Twelve spin-polarized electrons on Haldane's sphere at 2l = 15 with V₃ repulsion

N = 12 spin-polarized electrons share the 16 orbitals of one Landau level on a sphere, a finite shell with l = 15/2. That is the value 2l = (5/4) N of the conjugate Laughlin ν = 4/5 state. With n_m the number of pairs of angular momentum 2l − m (m odd), and Haldane's pseudopotentials V_m as coefficients,
H = n₃.
Bound the ground-state energy E.

After allowing for any numerical error, bounds are rounded outwards (lower ones down, upper ones up), and the certificate's constant down. Gaps come from the printed numbers.

The 8 numbers n_m ≥ 0 sum to 66. Spread evenly over the pair states they give 13.75000, the mean energy of all 1,820 states. The occupations 0011111111111100 of the L_z orbitals give E ≤ 12.50515. An unrestricted determinant (60 ms) gives E ≤ 12.50515. The best vector in 86 occupation states (10 ms) gives E ≤ 12.50001. Gaps to the best upper bound are given as shares of the 1.24999 gained below that mean.

Minimizing ⟨H⟩ over mean n_m, under conditions that every state obeys, bounds E from below. The rank-k density multipole has the square G_k = 12 + 2 Σ R_k(m) n_m ≥ 0, where the 6j symbol in R_k(m) = 16(−1)^m{15/2 15/2 15−m; 15/2 15/2 k} makes it a polynomial in x = (15 − m)(16 − m)/127.5 − 1: R₁ = x, R₂ = (255 x² + 2 x − 85)/168. The four holes form h_m = n_m − (1/2) w_m ≥ 0 pairs in a channel of w_m states, so n₁ ≥ 29/2, n₃ ≥ 25/2, n₅ ≥ 21/2 and so on.
The G_k with k ≤ 4 leave the bound at the trivial 0.
With G₁, …, G₅ alone, the minimum 1.47485 has n₁ ≈ 21.82, n₃ ≈ 1.474856, n₅ ≈ 21.37, n₉ ≈ 2.75 and n₁₁ ≈ 18.58, where R₅ ≈ −0.443, 0.375, −0.195, 0.296, 0.348 and G₁ = G₃ = G₄ = G₅ = 0. Dually, with rounded multipliers, every V_m ≥ 0.2621 + 0.8275 R₁ + 0.0786 R₃ + 0.3271 R₄ + 1.4045 R₅, and Σ R_k n_m ≥ −6, so E ≥ 66·0.2621 − 6·2.6377 ≥ 1.47240.
With G₁, …, G₆ alone, the minimum 7.12416 has n₁ ≈ 16.13, n₃ ≈ 7.12416, n₅ ≈ 19.77, n₇ ≈ 3.25, n₉ ≈ 17.69 and n₁₅ ≈ 2.04, where R₆ ≈ −0.309, 0.130, −0.288, 0.317, 0.038, 1.000 and G₁ = G₂ = G₄ = G₅ = G₆ = 0. Dually, again with rounded multipliers, every V_m ≥ 0.3603 + 0.7003 R₁ + 0.0221 R₂ + 0.4107 R₄ + 0.8684 R₅ + 0.7755 R₆, so E ≥ 66·0.3603 − 6·2.7770 ≥ 7.11780.
With G₁, …, G₈ alone, the minimum 7.86384 has n₁ ≈ 15.98, n₃ ≈ 7.86384, n₅ ≈ 17.96, n₇ ≈ 6.15, n₉ ≈ 15.01, n₁₃ ≈ 2.97 and n₁₅ ≈ 0.0629, where R₇ ≈ −0.170, −0.226, 0.160, 0.048, −0.314, 0.035, −1.000 and G₁ = G₂ = G₄ = G₅ = G₆ = G₇ = 0.
With G₁, …, G₁₀ alone, the minimum 8.07164 has n₁ ≈ 15.94, n₃ ≈ 8.07164, n₅ ≈ 17.34, n₇ ≈ 7.56, n₉ ≈ 12.57, n₁₁ ≈ 3.13 and n₁₅ ≈ 1.37, where R₁₀ ≈ −0.008, −0.157, −0.330, 0.304, −0.288, 0.338, 1.000 and G₁ = G₂ = G₄ = G₅ = G₆ = G₁₀ = 0.
Each row gives the bound, and the multipole that its minimum violates most, both from unrounded n_m.
conditions | E ≥ | gap | worst multipole | time
G_k, k ≤ 4 | 0.00000 | 1000% | G₅ = −26 | <1 ms
G_k, k ≤ 5 | 1.47485 | 882% | G₆ = −30 | <1 ms
G_k, k ≤ 6 | 7.12416 | 430% | G₁₃ = −9.0 | <1 ms
G_k, k ≤ 8 | 7.86384 | 371% | G₁₀ = −10 | <1 ms
G_k, k ≤ 10 | 8.07164 | 354% | G₁₃ = −4.2 | <1 ms
G_k, k ≤ 12 | 8.07164 | 354% | G₁₃ = −4.2 | <1 ms
G_k, k ≤ 15 | 8.66207 | 307% | all ≥ 0 | 1 ms
all G_k, holes | 12.50000 | 0.00080% | all ≥ 0 | 2 ms

A rounded certificate for the full linear program subtracts
h₃
from H, leaving the constant 12.5000000 and pair energies ≥ 0.0000000. So E ≥ 0 + 12.5000000 ≥ 12.50000.

In all, 12.50000 ≤ E ≤ 12.50001.

The mean n_m at each optimum, and the structure factor from all the unrounded n_m (uncertified):
m | x | spread evenly | linear program | best trial
1 | 0.65 | 15.95 | 16.58 | 16.00
3 | 0.22 | 13.75 | 12.50 | 12.50
5 | −0.14 | 11.55 | 10.50 | 11.35
7 | −0.44 | 9.35 | 8.50 | 9.20
9 | −0.67 | 7.15 | 6.50 | 7.62
11 | −0.84 | 4.95 | 8.16 | 5.54
13 | −0.95 | 2.75 | 2.50 | 2.92
15 | −1.00 | 0.55 | 0.76 | 0.88
G_k/12 for k = 1, …, 12, linear program: 0, 0.77, 0.06, 0.15, 0.35, 0, 0.46, 0.26, 0.21, 0.58, 0.06, 0.48.
Best trial: 0.03, 0.53, 0.24, 0.25, 0.19, 0.26, 0.26, 0.40, 0.27, 0.35, 0.24, 0.35.

With the same H and other fluxes:
2l | E ≥ | E ≤
13 | 15.00000 | 15.00001
14 | 13.79999 | 13.80001
15 | 12.50000 | 12.50001
16 | 11.11764 | 11.11765
The cusp E(14) + E(16) − 2E(15) lies between −0.08239 and −0.08234, so it is negative.